A donor with three different masses

The masses along x, y and z are 1, 1.25 and 10. In effective atomic units H = ½p_x² + 0.4p_y² + 0.05p_z² − 1/r. Enclose E, the second level with odd parity under x → −x, even parity under y → −y and odd parity under z → −z, in the 3D continuum.

Bounds are rounded outwards (lower ones down, upper ones up). Gaps and percentages come from the printed numbers.

Lowering every inverse mass to 0.1 leaves a Coulomb level with n = 4, so E ≥ −1/(2·0.1·4²) ≥ −0.31250.

To prove E ≥ ε, show that H − ε has at most one negative eigenvalue. For a share t of the kinetic energy, write H − ε = [t(p² + λ²)/2 − 1/r] + W. The bracket is diagonal in the Sturmians, which are Coulomb functions with the common exponent λ and ⟨1/r⟩ = 1. Its entries are tλn − 1, with n = radial nodes + ℓ + 1, so only the first few are negative. W is a sum of squares ‖Xψ‖². Projecting each Xψ on a few Sturmians can only lower it, and leaves a finite matrix (Bazley–Fox).

Take t = 0.1, λ = 1.55 and ε = −0.12013, so that W = 0.45p_x² + 0.35p_y² + 0.000005. Drop the last term, which is positive. Let c₁ to c₈ be ψ's coefficients on (nℓ, abs(m)) = (3d, 1), (4d, 1), (5d, 1), (5g, 3), (5g, 1), (6d, 1), (6g, 3), (6g, 1). The bracket is nonnegative on all others, and on these it gives
  −0.535c₁² − 0.38c₂² − 0.225c₃² − 0.225c₄² − 0.225c₅² − 0.07c₆² − 0.07c₇² − 0.07c₈².
Projected on n ≤ 5, the term in p_x² adds
  0.88350(c₁ + (17√6/114)c₂ − 0.11485c₃ − (25√2/76)c₄ + 0.52749c₅ − (2√14/133)c₆ − (5√5/76)c₇ + 0.16681c₈)²
  + 0.93612(c₂ + (9√14/119)c₃ + (√3/102)c₄ − (√21/238)c₅ − (4√21/119)c₆ − (5√30/68)c₇ + 0.45666c₈)²
  + 0.63303(c₃ + (√42/108)c₄ − (√6/36)c₅ + (√6/4)c₆ + (√105/54)c₇ − (√15/18)c₈)²
  + 0.38750(c₄ + (√10/10)c₇)²
  + 0.38750(c₅ + (√10/10)c₈)²
  + 0.34875(c₆)²
  + 0.34875(c₇)²
  + 0.34875(c₈)².
The term in p_y² adds
  0.22604(c₁ + (2√6/15)c₂ − (√21/21)c₃ + √2 c₄ + (√14/7)c₅ − (√14/35)c₆ + (√5/5)c₇ + (√35/35)c₈)²
  + 0.21700(c₂ − (√21/14)c₆ + (√30/4)c₇ + (√210/28)c₈)².
The sum has the diagonal 0.575, 0.915, 0.505, 0.808, 0.476, 0.567, 0.963, 0.631. Eliminating c₈ down to c₁ gives the pivots 0.631, 0.960, 0.504, 0.398, 0.693, 0.231, −0.011, 3.71. With only one negative pivot, E ≥ −0.12013.

Now every square is projected on n ≤ N + 1 and ℓ ≤ max ℓ + 1. The upper bound is Rayleigh–Ritz's on n ≤ N, with its own λ, and both are checked in interval arithmetic.
N | max ℓ | functions | λ | t | lower | upper | gap/binding | seconds, given λ
4 | 3 | 2 | 1.5 | 0.099 | −0.115 | −0.053 | 0.79 | 0.04
5 | 4 | 5 | 1.4 | 0.099 | −0.105 | −0.058 | 0.60 | 0.04
7 | 6 | 14 | 1.4 | 0.091 | −0.090 | −0.0705 | 0.25 | 0.05
9 | 8 | 30 | 1.2 | 0.099 | −0.0817 | −0.0757 | 0.077 | 0.05
12 | 11 | 70 | 1.2 | 0.099 | −0.07893 | −0.07770 | 0.016 | 0.07
16 | 12 | 154 | 1.2 | 0.099 | −0.07850 | −0.07818 | 0.0041 | 0.1
22 | 14 | 336 | 1.2 | 0.099 | −0.078388 | −0.078308 | 0.0010 | 0.4
30 | 17 | 672 | 1.2 | 0.099 | −0.078362 | −0.078342 | 2.6e-4 | 2
The binding energy obeys 0.078342 ≤ −E ≤ 0.078362, and relative gaps use its lower end. The earlier lower bounds fall short of the best upper one by 299% (heaviest mass) and 53% (the worked projection).

At N = 16 and ε = −0.07850, W = 0.4505p_x² + 0.3505p_y² + 0.0005p_z² + 0.00722. Without the term in p_x², the bound is −0.22; without p_y², the bound is −0.102; without p_z², the bound is −0.07876.

Keeping only the lowest angular momenta, at N = 16 and the same λ, with t searched afresh:
max ℓ | its weight in ψ at N = 30 (uncertified) | lower | upper
2 | 0.6689 | none found | −0.0533
4 | 0.2053 | −0.097 | −0.066
6 | 0.0835 | −0.0857 | −0.0735
8 | 0.0301 | −0.0805 | −0.0765
10 | 0.0092 | −0.07890 | −0.07778

The best Ritz function's moments (uncertified) are ⟨1/r⟩ ≈ 0.157, ⟨x²⟩ ≈ 40.6, ⟨y²⟩ ≈ 11.9, ⟨z²⟩ ≈ 20.3, ⟨p_x²⟩ ≈ 0.0806, ⟨p_y²⟩ ≈ 0.0309 and ⟨p_z²⟩ ≈ 0.513.

Other levels, bounded the same way:
sector | level | lower | upper | level − E ≥ | ≤
even in x, even in y, even in z | 1 | −1.00663 | −1.00641 | −0.92829 | −0.92804
even in x, even in y, odd in z | 1 | −0.421958 | −0.421917 | −0.343616 | −0.343555
even in x, odd in y, even in z | 1 | −0.201792 | −0.201772 | −0.123450 | −0.123410
odd in x, even in y, odd in z | 1 | −0.122317 | −0.122304 | −0.043975 | −0.043942

Varying the mass along z:
mass along z | binding at least | at most
3 | 0.050659 | 0.050660
7 | 0.069421 | 0.069432
10 | 0.078342 | 0.078362
14 | 0.08699 | 0.08735